The best order of 7 unequal ions in a linear harmonic trap

7 classical particles move on the x axis: 4 of kind A (charge q = 2, trap energy 0.5x²), 2 of kind B (charge q = 3, trap energy 0.5x²) and 1 of kind C (charge q = 4, trap energy 0.5x²). A pair at distance r adds qq′/r. Find the order in the ground state, and enclose its energy E₀.

Bounds, including the cost of other orders, are rounded outwards (lower ones down, upper ones up), and the closest rival's energy down and its slack up. Percentages come from the printed bounds.

Clusters first. Write each trap energy as kx²/2. The k total 7, so Lagrange's identity bounds the trap energy below by Σ_pairs kk′r²/14, and each pair can be minimized alone.
pair | number | energy | best r | minimum
AA | 6 | (1/14)r² + 4/r | 3.037 | 1.9759
AB | 8 | (1/14)r² + 6/r | 3.476 | 2.5892
AC | 4 | (1/14)r² + 8/r | 3.826 | 3.1365
BB | 1 | (1/14)r² + 9/r | 3.979 | 3.3928
BC | 2 | (1/14)r² + 12/r | 4.38 | 4.1100
So E₀ ≥ 56.72. The sum of a triple's three such pair energies has the minimum (certified as below) AAA 6.614 (×4), AAB 7.844 (×12), AAC 8.941 (×6), BAB 9.235 (×4), BAC 10.478 (×8), BBC 12.796 (×1). Each pair lies in 5 triples, and dividing the total by 5 gives E₀ ≥ 61.55. The 35 clusters of 4, divided by 10, give 65.29. The 21 clusters of 5, divided by 10, give 68.41.

In a fixed order each pair energy is convex in x′ − x, so it lies above its tangent at trial positions, a constant force qq′/r². The particles then decouple. With G the net force on one from the others, minimizing kx²/2 − Gx gives E ≥ E_trial − Σ (kx − G)²/(2k) for that whole order. Take BBAAAAC at −4.22, −2.42, −1.05, 0.04, 1.13, 2.3, 4.21. For each later particle, a row gives the distance, the pair energy and the force on that particle.
B₁ | 1.8, 5, 2.7778 | 3.17, 1.8927, 0.5971 | 4.26, 1.4085, 0.3306 | 5.35, 1.1215, 0.2096 | 6.52, 0.9202, 0.1411 | 8.43, 1.4235, 0.1689
B₂ | 1.37, 4.3796, 3.1968 | 2.46, 2.439, 0.9915 | 3.55, 1.6901, 0.4761 | 4.72, 1.2712, 0.2693 | 6.63, 1.81, 0.273
A₃ | 1.09, 3.6697, 3.3667 | 2.18, 1.8349, 0.8417 | 3.35, 1.194, 0.3564 | 5.26, 1.5209, 0.2891
A₄ | 1.09, 3.6697, 3.3667 | 2.26, 1.7699, 0.7831 | 4.17, 1.9185, 0.4601
A₅ | 1.17, 3.4188, 2.9221 | 3.08, 2.5974, 0.8433
A₆ | 1.91, 4.1885, 2.1929
particle | G | kx | slack
B₁ | −4.2251 | −4.22 | 1.3×10⁻⁵
B₂ | −2.4289 | −2.42 | 4.0×10⁻⁵
A₃ | −1.06 | −1.05 | 5.0×10⁻⁵
A₄ | 0.0789 | 0.04 | 0.00076
A₅ | 1.1287 | 1.13 | 8.5×10⁻⁷
A₆ | 2.2791 | 2.3 | 0.00022
C₇ | 4.2273 | 4.21 | 0.00015
The rows' pair energies sum to 11.7664 + 11.5899 + 8.2195 + 7.3581 + 6.0162 + 4.1885, and the trap adds 24.5300. The minimum for BBAAAAC is therefore in [73.6673, 73.6686].

trial for BBAAAAC | lower | upper | gap/E₀
equal spacing 1.4 from −4.2, matched to the equilibrium | 57 | 76 | 26%
equilibrium rounded to 0.1 | 72.86 | 73.72 | 1.2%
equilibrium rounded to 0.01 | 73.6673 | 73.6686 | 0.0018%
equilibrium rounded to 0.001 | 73.668431 | 73.668454 | 3.1×10⁻⁵%
Measured from the final upper bound, the cluster bounds leave 23%, 16%, 11% and 7.1%.

The closest rival, BAAAABC, taken at −4.01, −2.37, −1.21, −0.13, 0.96, 2.34, 4.42, has the unbalanced forces −0.02, 0.026, −0.059, 0.018, 0.041, −0.01, 0.003, so it can't go below its energy less its slack, 73.783 − 0.004 = 73.779. Certifying all 54 orders (up to reflection) at their equilibria, in interval arithmetic, took 0.1 s. The table has the lowest 14 and the highest two.
rank | order | spacings | E, at least
1 | BBAAAAC | 1.80, 1.37, 1.09, 1.09, 1.17, 1.91 | 73.668451
2 | BAAAABC | 1.64, 1.16, 1.08, 1.09, 1.38, 2.08 | 73.783
3 | BABAAAC | 1.64, 1.31, 1.27, 1.09, 1.17, 1.91 | 74.443
4 | BAAABAC | 1.64, 1.15, 1.09, 1.26, 1.33, 1.91 | 74.497
5 | BAABAAC | 1.64, 1.16, 1.25, 1.25, 1.17, 1.91 | 74.70
6 | BAAAACB | 1.64, 1.15, 1.08, 1.10, 1.55, 1.94 | 75.34
7 | ABAAABC | 1.46, 1.36, 1.09, 1.09, 1.38, 2.08 | 75.43
8 | ABAABAC | 1.46, 1.36, 1.09, 1.26, 1.32, 1.91 | 76.16
9 | ABBAAAC | 1.45, 1.52, 1.27, 1.09, 1.16, 1.91 | 76.16
10 | AABAABC | 1.31, 1.29, 1.26, 1.09, 1.37, 2.07 | 76.30
11 | ABABAAC | 1.45, 1.36, 1.25, 1.25, 1.17, 1.91 | 76.39
12 | AAAABBC | 1.31, 1.13, 1.08, 1.26, 1.55, 2.07 | 76.53
13 | AAABABC | 1.31, 1.13, 1.24, 1.26, 1.38, 2.07 | 76.64
14 | BAAACAB | 1.64, 1.15, 1.09, 1.41, 1.44, 1.63 | 76.80
53 | AABBCAA | 1.29, 1.27, 1.43, 1.60, 1.40, 1.29 | 82.42
54 | AABCBAA | 1.29, 1.27, 1.57, 1.57, 1.27, 1.29 | 82.74
The first equilibrium's energy is at most 73.668452. So 73.668451 ≤ E₀ ≤ 73.668452, and the ground state is BBAAAAC. Any inequivalent order costs at least 0.11 more, about 0.15% of E₀.